Ground-state bootstrap of coupled anharmonic modes

On the whole of ℝ³, with ħ = 1, H = 0.25p_x² + 0.5p_y² + 0.5p_z² + V and
  V = 0.5x⁴ + 2y² + y⁴ + 0.1z⁴ − 0.25xy − 0.5xyz.
Bound the ground energy E₀ on both sides.

Bounds, including derived ones, are rounded outwards (lower ones down, upper ones up). Widths, growth factors and percentages come from the printed numbers, and keep two significant digits.

The ground state is invariant under (x, y) → (−x, −y). The partial derivatives of V are
  V_x = 2x³ − 0.5yz − 0.25y
  V_y = 4y³ − 0.5xz − 0.25x + 4y
  V_z = 0.4z³ − 0.5xy
Stationarity, ⟨[H, O]⟩ = 0, gives
  O = xp_x: ⟨p_x²⟩ = 4⟨x⁴⟩ − ⟨xyz⟩ − 0.5⟨xy⟩
  O = yp_y: ⟨p_y²⟩ = 4⟨y⁴⟩ − 0.5⟨xyz⟩ − 0.25⟨xy⟩ + 4⟨y²⟩
  O = zp_z: ⟨p_z²⟩ = 0.4⟨z⁴⟩ − 0.5⟨xyz⟩
  O = p_z: 0.4⟨z³⟩ − 0.5⟨xy⟩ = 0
  O = 2xp_y − yp_x: −2⟨x³y⟩ + 8⟨xy³⟩ − ⟨x²z⟩ + 0.5⟨y²z⟩ − 0.5⟨x²⟩ + 8⟨xy⟩ + 0.25⟨y²⟩ = 0
So E₀ = ⟨ε⟩, with ε = 1.5x⁴ + 3y⁴ + 0.3z⁴ − 1.25xyz − 0.5xy + 4y².

Every state has ⟨O†O⟩ ≥ 0, and the ground state also has ⟨O†[H, O]⟩ ≥ 0, as O cannot lower its energy. For O = ∂_x + W, with a polynomial W, these are ⟨P⟩ ≥ 0 and ⟨N⟩ ≥ 0, where
  P = 2xV_x + W² − W_x, N = ½V_xx − 2WV_x + 0.25W_x² + 0.5W_y² + 0.5W_z², and likewise in the other variables, with their own ⟨p²⟩ from above as the first term of P.

From below:
  O = ∂_x + 1.2x − 0.1y − 0.1yz: P₁ = 4x⁴ + 0.01y²z² − 1.24xyz + 0.02y²z + 1.44x² − 0.74xy + 0.01y² − 1.2
  O = ∂_y − 0.1x + 2.2y − 0.1xz: P₂ = 0.01x²z² + 4y⁴ + 0.02x²z − 0.94xyz + 0.01x² − 0.69xy + 8.84y² − 2.2
  O = ∂_z + 0.6z − 0.1xy − 0.1y²: P₃ = 0.01x²y² + 0.02xy³ + 0.01y⁴ + 0.4z⁴ − 0.62xyz − 0.12y²z + 0.36z² − 0.6
  ε − 0.25P₁ − 0.5P₂ − 0.5P₃ = 0.5x⁴ − 0.005x²y² − 0.005x²z² − 0.01xy³ + 0.995y⁴ − 0.0025y²z² + 0.1z⁴ − 0.01x²z − 0.16xyz + 0.055y²z − 0.365x² + 0.03xy − 0.4225y² − 0.18z² + 1.7
This equals 1.42 + Σ vᵀGv, where the positive pivots of G's Gaussian elimination show that it is a sum of squares:
  v = (z², y², xy, x², 1), G = [0.1, −0.03775, −0.001, −0.017, −0.09; −0.03775, 0.995, −0.005, −0.02, −0.25225; −0.001, −0.005, 0.035, 0, 0.013; −0.017, −0.02, 0, 0.5, −0.198; −0.09, −0.25225, 0.013, −0.198, 0.28], pivots ≈ 0.10, 0.98, 0.035, 0.50, 0.014
  v = (yz, xz, y, x), G = [0.073, 0.001, 0.0275, −0.039; 0.001, 0.029, −0.041, −0.005; 0.0275, −0.041, 0.082, 0.002; −0.039, −0.005, 0.002, 0.031], pivots ≈ 0.073, 0.029, 0.013, 0.0010
Hence E₀ ≥ 1.42.

From above:
  O = ∂_x + 2.9x: N₄ = −11.6x⁴ + 2.9xyz + 3x² + 1.45xy + 2.1025
  O = ∂_y + 2.8y: N₅ = −22.4y⁴ + 2.8xyz + 1.4xy − 16.4y² + 5.92
  O = ∂_z + 1.4z: N₆ = −1.12z⁴ + 1.4xyz + 0.6z² + 0.98
  −ε − 0.17N₄ − 0.2N₅ − 0.34N₆ + 0.02V_z = 0.472x⁴ + 1.48y⁴ + 0.0808z⁴ − 0.279xyz + 0.008z³ − 0.51x² − 0.0365xy − 0.72y² − 0.204z² − 1.874625
This equals −2.4 + vᵀGv:
  v = (z², y², xy, x², z, 1), G = [0.0808, 0, 0, 0, 0.004, −0.13; 0, 1.48, 0, −0.19, 0, −0.36; 0, 0, 0.38, 0, −0.1395, −0.01825; 0, −0.19, 0, 0.472, 0, −0.255; 0.004, 0, −0.1395, 0, 0.056, 0; −0.13, −0.36, −0.01825, −0.255, 0, 0.525375], pivots ≈ 0.081, 1.5, 0.38, 0.45, 0.0046, 0.025
Hence E₀ ≤ 2.4.

Give weight 1 to x, y and z and weight 2 to each momentum. Both conditions, for all O up to a total weight, and stationarity, for products of two such O, form a semidefinite program in the moments. Its least and greatest ⟨H⟩ bound E₀, and its duals are checked exactly. The width between the bounds is relative to the zero-point energy, E₀ − min V ≈ 1.78.

constraints | free moments | lower | upper | width | seconds
⟨V⟩ with position moments only | 18 | −0.0001 | none | — | 0.02
weight 2, without ⟨O†[H, O]⟩ ≥ 0 | 16 | 1.50 | none | — | 0.02
weight 2 (13 operators) | 24 | 1.50 | 2.31 | 0.46 | 0.03
weight 3 (32 operators) | 68 | 1.7803 | 1.812 | 0.018 | 0.2
weight 4 (71 operators) | 135 | 1.782689 | 1.78317 | 2.7×10⁻⁴ | 3
weight 5 (140 operators) | 274 | 1.78270246 | 1.78270325 | 4.4×10⁻⁷ | 46

Trial states give E₀ ≤ 1.7860 (Hartree product) and E₀ ≤ 1.78270253 (24 oscillator states a variable). The bootstrap's upper bound passes the first at weight 4.

With constraints left out at weight 3, each bound's distance from the opposite end of the best interval, [1.78270246, 1.78270253], grows by the factor in brackets:

restriction | lower | upper
momenta appear in no product | 1.7763 (×2.7) | 2.24 (×16)
no O above weight 2 mixes variables | 1.7800 (×1.1) | 1.823 (×1.4)
no O above weight 2 mixes three variables | 1.7803 (×1.0) | 1.813 (×1.0)
⟨O†[H, O]⟩ ≥ 0 only to weight 2, stationarity kept | 1.50 (×120) | 2.31 (×18)
⟨O†O⟩ only to weight 2 | 1.50 (×120) | 2.30 (×18)

The same constraints bound other means. The further columns are uncertified.

mean of | certified at weight 3 | a loose optimum at weight 2, without ⟨O†[H, O]⟩ ≥ 0 | Hartree product state
z | [−0.015, 0.029] | 0.0079 | 0 within 10⁻⁴
x² | [0.276, 0.296] | 0.4046 | 0.29
y² | [0.1986, 0.2014] | 0.23 | 0.20
z² | [0.594, 0.636] | 0.87 | 0.62
xy | [0.0061, 0.0113] | 0.016 | 0 within 10⁻⁴
y²z² | [0.118, 0.138] | 0.20 | 0.12
x²z² | [0.165, 0.218] | 0.35 | 0.18
x⁴ | [0.224, 0.236] | 0.1637 | 0.22
p_x² | [0.885, 0.924] | 0.62 | 0.89

The loose optimum has ⟨x⁴⟩/⟨x²⟩² = 1.00, as if |x| took a single value, while the true ratio is in [2.55, 3.10]. O = x + 0.02y + 0.01xz + 0.03yz − 0.11x³ has zero mean, ⟨O[H, O]⟩ ≤ 0.2114 and ⟨O²⟩ ≥ 0.2293, so E₁ − E₀ ≤ 0.922 (diagonalization gives 0.797). A Gaussian with variances 0.28, 0.2 and 0.59 gives E₀ ≤ 1.8022, above the best upper bound by 1.1% of the zero-point energy.